Lowest energy at 5/2 flux quanta per cell in an oblique lattice with plane group p2

A spinless charge in the infinite plane has H = (−i∇ − A)² + V, with

V = −0.05 C₁ + 0.05 C₂ + 0.05 C₃
C₁ = cos x
C₂ = cos y
C₃ = cos(x − y)

The coordinates are the phases bᵢ·r of the cell's reciprocal basis, so ∇² = ∂x² + 0.5∂x∂y + 1.25∂y², with energies in units of ħ²b₁²/2m. Reciprocal vectors G = (h, j) have integer entries, and |G|² = h² + 0.5hj + 1.25j². Lengths are in units of 1/b₁. The field B = curl A is uniform, and B times the cell's area is 2π × 5/2. Bound the bottom E₀ of the spectrum.

Bounds are rounded outwards (lower ones down, upper ones up) unless marked ≈, and the factors exp(−X/2) and √(1 − exp(−X)) below are rounded up. Percentages come from the printed numbers.

The cell's area is 4π²/√1.1875, so B ≈ 0.433587696, and without V the Landau levels are (2n + 1)B. Term by term, V ≥ v = −(0.05×1 + 0.05×1 + 0.05×1) = −0.15. Hence E₀ ≥ B + v ≥ 0.2835. By the diamagnetic inequality, E₀ is also at least its value with no field, which plane waves put above −0.0031. To mix the two, let K = (−i∇ − A)² ≥ B and write H = 0.9K + (0.1K + V). The bracket is at least the bottom of −0.1∇² + V, which plane waves put above −0.0355. So E₀ ≥ 0.9B − 0.0355 ≥ 0.3547, better than either.

Let P project on the lowest Landau level. It turns a wave exp(iG·r) into exp(−X/2) times a unitary, with X = |G|²/2B. These are the waves of V and V²:

wave | G² | sum of coefficients' sizes ≤ | X | exp(−X/2) ≤
C₁ | 1 | 1 | 1.153 | 0.562
C₂ | 1.25 | 1 | 1.44 | 0.487
C₃ | 1.75 | 1 | 2.02 | 0.365
C₄ = cos(x + y) | 2.75 | 1 | 3.17 | 0.205
C₅ = cos 2x | 4 | 1 | 4.61 | 0.100
C₆ = cos(2x − y) | 4.25 | 1 | 4.90 | 0.087
C₇ = cos(x − 2y) | 5 | 1 | 5.77 | 0.056
C₈ = cos 2y | 5 | 1 | 5.77 | 0.056
C₉ = cos(2x − 2y) | 7 | 1 | 8.07 | 0.018

So ‖PVP‖ ≤ 0.05×0.562 + 0.05×0.487 + 0.05×0.365 = 0.0707. Each wave leaks out of the level with amplitude √(1 − exp(−X)), so the squared coupling to higher levels is at most (0.05×0.828 + 0.05×0.874 + 0.05×0.932)² ≤ 0.01735. It's also at most ‖PV²P‖, and
V² = 0.00375 + 0.0025 C₁ − 0.0025 C₂ − 0.0025 C₃ − 0.0025 C₄ + 0.00125 C₅ − 0.0025 C₆ + 0.0025 C₇ + 0.00125 C₈ + 0.00125 C₉
makes that at most 0.00375 + 0.0025×0.562 + 0.0025×0.487 + 0.0025×0.365 + 0.0025×0.205 + 0.00125×0.1 + 0.0025×0.087 + 0.0025×0.056 + 0.00125×0.056 + 0.00125×0.018 ≤ 0.00838. The two blocks of H are at least B − 0.0707 ≥ 0.36288 and 3B + v ≥ 1.15076. The 2×2 matrix with that diagonal and squared coupling 0.00838 gives E₀ ≥ 0.3523, which is no improvement. From above, the level's Gaussian state damps each wave by exp(−X). Centred at (0, 1)π, where C₁ ≈ 1.00, C₂ ≈ −1.00 and C₃ ≈ −1.00, it gives E₀ ≤ 0.3994.

The unitaries for (1, 0) and (0, 1) commute up to exp(±2πi × 2/5), so they reduce to 5×5 clock and shift matrices, times phases exp(iθ₁) and exp(iθ₂). Now let P keep N levels. At each θ, Ritz's method gives an upper bound. Any E < (2N + 1)B + v is a lower one if no eigenvalue falls below it on subtracting [PV²P − (PVP)²]/[(2N + 1)B + v − E] (Schur). The best state's energy is stationary in θ, so a grid of half-spacing δ misses it by at most ½Σ|V(G)|(|h| + |j|)²δ² ≈ 0.150δ², an allowance that the lower bounds include.

N | (2N + 1)B + v | E₀ ≥ | E₀ ≤ | width/(B − E₀) | allowance for θ | time
1 | 1.15 | 0.3892 | 0.3948 | 13% | 2.0×10⁻⁵ | 0.4 s
2 | 2.02 | 0.3913 | 0.3932 | 4.5% | 2.0×10⁻⁵ | 0.4 s
4 | 3.75 | 0.391611 | 0.391676 | 0.15% | 2.3×10⁻⁶ | 0.8 s
8 | 7.22 | 0.3916184 | 0.3916212 | 0.0067% | 2.3×10⁻⁶ | 1.6 s

So 0.3916184 ≤ E₀ ≤ 0.3916212, and the lattice lowers the energy by between 0.0419664 and 0.0419693. The lowest level's upper bound alone finds 92% of the proved 0.0419664. At other fields:

flux quanta | B | E₀ | B − E₀
0 | 0 | [−0.0031, −0.0030] | [0.0030, 0.0031]
2 | 0.34687 | [0.3092, 0.3094] | [0.0374, 0.0377]
5/2 | 0.433587696 | [0.3916184, 0.3916212] | [0.0419664, 0.0419693]
6 | 1.04061 | [0.9584, 0.9587] | [0.0819, 0.0823]